Order of two Bloch levels at M in a tetragonal lattice with space group P4/mnc

A particle in the infinite continuum has H = −∇² + V, with

V = −0.8 C₁ + 0.8 C₂
C₁ = cos x cos z + cos y cos z
C₂ = sin 2x sin y cos 2z − sin x sin 2y cos 2z

The coordinates are the phases bᵢ·r of the cell's reciprocal basis, so ∇² = ∂x² + ∂y² + 0.25∂z², with energies in units of ħ²b₁²/2m. Reciprocal vectors G = (h, j, l) have integer entries, and |G|² = h² + j² + 0.25l².

At Bloch vector k = (1/2, 1/2, 0), sector A is even under (x, y, z) → (−y + π, −x + π, z + π) and (y + π, x + π, z + π), and odd under (x, y, −z). Sector B is even under (y, −x, z) and (−x, −y, −z). Bound their lowest levels, E_A and E_B, and Δ = E_B − E_A.

Bounds are rounded outwards (lower ones down, upper ones up), and each term in a sum's upper bound is rounded up. Percentages, and bounds on Δ for this V, come from the printed numbers.

Term by term V ≥ −(0.8×2 + 0.8×2) = −3.2, and subdividing the cell proves V ≥ v = −1.61.

Sector A has symmetrized waves of kinetic energy 0.75, 1.5, 2.75, …, of which nine are needed.

function | kinetic energy t | mean square
f₁ = cos(x/2 + y/2) sin z | 0.75 | 1/4
f₂ = cos(x/2 − y/2) sin 2z | 1.5 | 1/4
f₃ = cos(3x/2 + y/2) sin z − cos(x/2 + 3y/2) sin z | 2.75 | 1/2
f₄ = cos(3x/2 + y/2) sin 2z + cos(x/2 + 3y/2) sin 2z | 3.5 | 1/2
f₅ = cos(3x/2 + y/2) sin 3z − cos(x/2 + 3y/2) sin 3z | 4.75 | 1/2
f₆ = cos(5x/2 − y/2) sin z − cos(x/2 − 5y/2) sin z | 6.75 | 1/2
f₇ = cos(5x/2 + 3y/2) sin z − cos(3x/2 + 5y/2) sin z | 8.75 | 1/2
f₈ = cos(5x/2 − y/2) sin 3z − cos(x/2 − 5y/2) sin 3z | 8.75 | 1/2
f₉ = cos(5x/2 + 3y/2) sin 3z − cos(3x/2 + 5y/2) sin 3z | 10.75 | 1/2

C₁f₁ = (1/2) f₂ + (1/4) f₄
C₂f₁ = (1/8) f₃ − (1/8) f₅ − (1/8) f₆ + (1/8) f₇ + (1/8) f₈ − (1/8) f₉
Vf₁ = −0.4 f₂ + 0.1 f₃ − 0.2 f₄ − 0.1 f₅ − 0.1 f₆ + 0.1 f₇ + 0.1 f₈ − 0.1 f₉

So f₁ has energy θ = 0.75, and squared couplings (after normalization) w₂ = 0.4² = 0.16, w₃ = 0.1²×2 = 0.02, w₄ = 0.2²×2 = 0.08, w₅ = 0.1²×2 = 0.02, w₆ = 0.1²×2 = 0.02, w₇ = 0.1²×2 = 0.02, w₈ = 0.1²×2 = 0.02 and w₉ = 0.1²×2 = 0.02. W = V − v is nonnegative with mean 1.61 in f₁, so Cauchy–Schwarz gives W ≥ |Wf₁⟩⟨Wf₁|/⟨f₁, Wf₁⟩ (Aronszajn). This rank-one term lifts the lowest level of −∇² + v from −0.86 to at least E, for any E between that and the next level, −0.11, at which Σ w/(t + v − E) ≤ 1.61²/(E + 0.86) − 1.61. At E = −0.19 the left side is 0.16/0.08 + 0.02/1.33 + 0.08/2.08 + 0.02/3.33 + 0.02/5.33 + 0.04/7.33 + 0.02/9.33 ≤ 2.000 + 0.016 + 0.039 + 0.007 + 0.004 + 0.006 + 0.003 = 2.075 and the right is at least 2.258, so E_A ≥ −0.19. V averages 0 in f₂, so f₁ + u f₂ has energy (0.75 − 0.8 u + 1.5 u²)/(1 + u²), and u = 0.43 gives E_A ≤ 0.58.

Sector B starts at t = 0.5, 0.75, 1.5, …, of which ten are needed.

function | t | mean square
g₁ = cos(x/2) cos(y/2) | 0.5 | 1/4
g₂ = cos(x/2) cos(y/2) cos z | 0.75 | 1/8
g₃ = cos(3x/2 + y/2) cos z + cos(x/2 − 3y/2) cos z | 2.75 | 1/2
g₄ = cos(3x/2 − y/2) cos z + cos(x/2 + 3y/2) cos z | 2.75 | 1/2
g₅ = cos(3x/2 + y/2) cos 2z + cos(x/2 − 3y/2) cos 2z | 3.5 | 1/2
g₆ = cos(3x/2 − y/2) cos 2z + cos(x/2 + 3y/2) cos 2z | 3.5 | 1/2
g₇ = cos(5x/2 + y/2) cos 2z + cos(x/2 − 5y/2) cos 2z | 7.5 | 1/2
g₈ = cos(5x/2 − y/2) cos 2z + cos(x/2 + 5y/2) cos 2z | 7.5 | 1/2
g₉ = cos(5x/2 + 3y/2) cos 2z + cos(3x/2 − 5y/2) cos 2z | 9.5 | 1/2
g₁₀ = cos(5x/2 − 3y/2) cos 2z + cos(3x/2 + 5y/2) cos 2z | 9.5 | 1/2

C₁g₁ = g₂ + (1/4) g₃ + (1/4) g₄
C₂g₁ = −(1/8) g₅ + (1/8) g₆ − (1/8) g₇ + (1/8) g₈ − (1/8) g₉ + (1/8) g₁₀
Vg₁ = −0.8 g₂ − 0.2 g₃ − 0.2 g₄ − 0.1 g₅ + 0.1 g₆ − 0.1 g₇ + 0.1 g₈ − 0.1 g₉ + 0.1 g₁₀

Here θ = 0.5, and w₂ = 0.8²/2 = 0.32, w₃ = 0.2²×2 = 0.08, w₄ = 0.2²×2 = 0.08, w₅ = 0.1²×2 = 0.02, w₆ = 0.1²×2 = 0.02, w₇ = 0.1²×2 = 0.02, w₈ = 0.1²×2 = 0.02, w₉ = 0.1²×2 = 0.02 and w₁₀ = 0.1²×2 = 0.02. Now W has mean 1.61, and E = −0.9 lies between −1.11 and −0.86. The sum is 0.32/0.04 + 0.16/2.04 + 0.04/2.79 + 0.04/6.79 + 0.04/8.79 ≤ 8.000 + 0.079 + 0.015 + 0.006 + 0.005 = 8.105, against 1.61²/0.21 − 1.61 ≥ 10.733, so E_B ≥ −0.9. V averages 0 in g₂, so g₁ + u g₂ has energy (0.5 − 0.8 u + 0.375 u²)/(1 + 0.5 u²), and u = 1.1 gives E_B ≤ 0.05.

So far −1.48 ≤ Δ ≤ 0.24, which leaves the order open. Now let P project on a sector's n functions of least kinetic energy, listed above or not. Ritz's upper bound ignores the rest. Schur's lower bound keeps the couplings to them, but lowers V to −1.61 among them. Aronszajn's lowers W = V + 1.61 ≥ 0 to WP(PWP)⁻¹PW, and also bounds the second level, which Temple's inequality needs.

sector | n | Ritz (upper) | Schur | Aronszajn | Temple | (upper − best lower)/splitting | time
A | 1 | 0.75 | −0.28 | −0.19 | −10.99 | 153% | 5 ms
A | 5 | 0.553 | 0.471 | 0.478 | 0.349 | 12% | 5 ms
A | 11 | 0.516 | 0.505 | 0.505 | 0.446 | 1.8% | 6 ms
A | 27 | 0.5097 | 0.5073 | 0.5073 | 0.4874 | 0.39% | 9 ms
A | 62 | 0.507674 | 0.507637 | 0.507638 | 0.507049 | 0.0059% | 17 ms
A | 139 | 0.50764117 | 0.50764075 | 0.50764076 | 0.50762932 | 6.7×10⁻⁵% | 55 ms
B | 1 | 0.50 | −1.08 | −0.90 | no bound | 228% | 5 ms
B | 3 | 0.01 | −0.21 | −0.17 | −0.52 | 29% | 5 ms
B | 8 | −0.079 | −0.124 | −0.119 | −0.227 | 6.5% | 5 ms
B | 20 | −0.0992 | −0.1093 | −0.1090 | −0.1671 | 1.6% | 7 ms
B | 45 | −0.10724 | −0.10749 | −0.10749 | −0.11032 | 0.041% | 13 ms
B | 102 | −0.1074546 | −0.1074601 | −0.1074601 | −0.1075715 | 0.00089% | 36 ms

Hence −0.61510127 ≤ Δ ≤ −0.61509536, and B is lower. Among all the levels at this k (uncertified), E_A is shared by bands 5 and 6 and E_B is shared by bands 1 and 2.

First-order perturbation theory gives Δ = −0.25. Second order gives 0.75 − 0.16/0.75 − 0.02/2 − 0.08/2.75 − 0.02/4 − 0.02/6 − 0.04/8 − 0.02/10 ≈ 0.4822 for A, which is provably too low, by about 4.1% of |Δ|. For B it gives 0.5 − 0.32/0.25 − 0.16/2.25 − 0.04/3 − 0.04/7 − 0.04/9 ≈ −0.8746, which is provably too low, by about 125% of |Δ|.

With λV in place of V, the two unrounded second-order sums predict Δ ≈ −0.25 − 1.107 λ².

λ | predicted | certified Δ
−1 | −1.36 | [−0.616, −0.615]
0.25 | −0.319 | [−0.306, −0.305]
0.5 | −0.527 | [−0.407, −0.406]
1 | −1.36 | [−0.616, −0.615]
2 | −4.68 | [−0.980, −0.979]
4 | −18.0 | [−1.54, −1.53]